Replacing an exponential by a rational function for a Gaussian well on the line

(a) A particle on the line has H = −d²/dx² + V with V = −12e^(−x²) (ħ²/2m = 1). E₀ is its lowest energy. Enclose E₀ using only rational arithmetic for the lower bound.
(b) As in (a), with V = −40e^(−x²).

Bounds are rounded outwards (lower ones down, upper ones up). Gaps and percentages come from the rounded numbers as printed.

(a) The ground state has no node, so work among even states.

For real W(x), integrating ‖ψ′ + Wψ‖² by parts gives H = A†A + U, with A = d/dx + W and U = V + W′ − W² (W(0) = 0 leaves no boundary term). As A†A ≥ 0, E₀ ≥ inf U, and a number lies under U if the difference can be written with no negative term. Cutting the series of e^(x²) makes the well deeper, so V may be replaced by a rational function under it.

With V ≥ −12/(1 + x²) and W = 17x/(3(x² + 2)),
  W′ − W² = −34(10x² − 3)/(9(x² + 2)²)
  (x² + 1)(x² + 2)²(U + 194/21) = 194x⁶/21 − 226x⁴/63 − 34x²/63 + 2/7 = (x² − 1/3)²(194x²/21 + 18/7) + 4x²/27 ≥ 0
so E₀ ≥ −194/21 > −9.239.

With V ≥ −12/(1 + x² + x⁴/2) and W = 6x/(x² + 2),
  W′ − W² = −6(7x² − 2)/(x² + 2)²
  (x² + 2)²(x⁴ + 2x² + 2)(U + 228/25) = 228x⁸/25 + 318x⁶/25 + 792x⁴/25 − 252x²/25 + 24/25 = (1323/50)(x² − 4/21)² + 228x⁸/25 + 318x⁶/25 + 261x⁴/50 ≥ 0
so E₀ ≥ −228/25 = −9.12.

With V ≥ −12/(1 + x² + x⁴/2 + x⁶/6) and W = 93x/(8(x² + 4)),
  W′ − W² = −93(101x² − 32)/(64(x² + 4)²)
  (x² + 4)²(x⁶ + 3x⁴ + 6x² + 6)(U + 291/32) = 291x¹⁰/32 − 2991x⁸/64 + 1569x⁶/64 + 3663x⁴/32 + 4221x²/32 = x²(x² − 7/2)²(291x⁴/32 + 6075x²/392 + 603/56) + 4467x⁸/3136 + 9705x⁶/896 ≥ 0
so E₀ ≥ −291/32 > −9.094.

Upper bound. With the true V, ψ = e^(−ax²/2) has ⟨H⟩ = a/2 − 12(a/(a + 1))^(1/2), least near a = 2.74. For a = 8/3, E₀ ≤ 4/3 − 12(8/11)^(1/2) = 4/3 − 24√22/11 < −8.900.

So −9.094 ≤ E₀ ≤ −8.900, a gap of 14% of the kinetic energy (1.35). Numerically (uncertified) E₀ ≈ −8.9135. On the same scale the lower bounds −9.239, −9.120 and −9.094 miss it by 24%, 15% and 13%, and the upper by 1.0%.

(b) With V ≥ −40/(1 + x²) and W = 45x/(4(x² + 2)),
  W′ − W² = −45(49x² − 8)/(16(x² + 2)²)
  (x² + 1)(x² + 2)²(U + 172/5) = 172x⁶/5 − 93x⁴/16 − 9x²/80 + 1/10 = (x² − 1/6)²(172x²/5 + 18/5) + 493x⁴/240 + 19x²/144 ≥ 0
so E₀ ≥ −172/5 = −34.4.

With V ≥ −40/(1 + x² + x⁴/2) and W = 23x/(2(x² + 2)),
  W′ − W² = −23(5x − 2)(5x + 2)/(4(x² + 2)²)
  (x² + 2)²(x⁴ + 2x² + 2)(U + 549/16) = 549x⁸/16 + 497x⁶/8 + 1087x⁴/8 − 25x²/2 + 1/2 = (625/8)(x² − 2/25)² + 549x⁸/16 + 497x⁶/8 + 231x⁴/4 ≥ 0
so E₀ ≥ −549/16 > −34.313.

Upper bound. With the true V, ψ = e^(−ax²/2) has ⟨H⟩ = a/2 − 40(a/(a + 1))^(1/2), least near a = 5.59. For a = 11/2, E₀ ≤ 11/4 − 40(11/13)^(1/2) = 11/4 − 40√143/13 < −34.044.

So −34.313 ≤ E₀ ≤ −34.044, a gap of 9.7% of the kinetic energy (2.78). Numerically (uncertified) E₀ ≈ −34.0525. On the same scale the lower bounds −34.400 and −34.313 miss it by 13% and 9.4%, and the upper by 0.31%.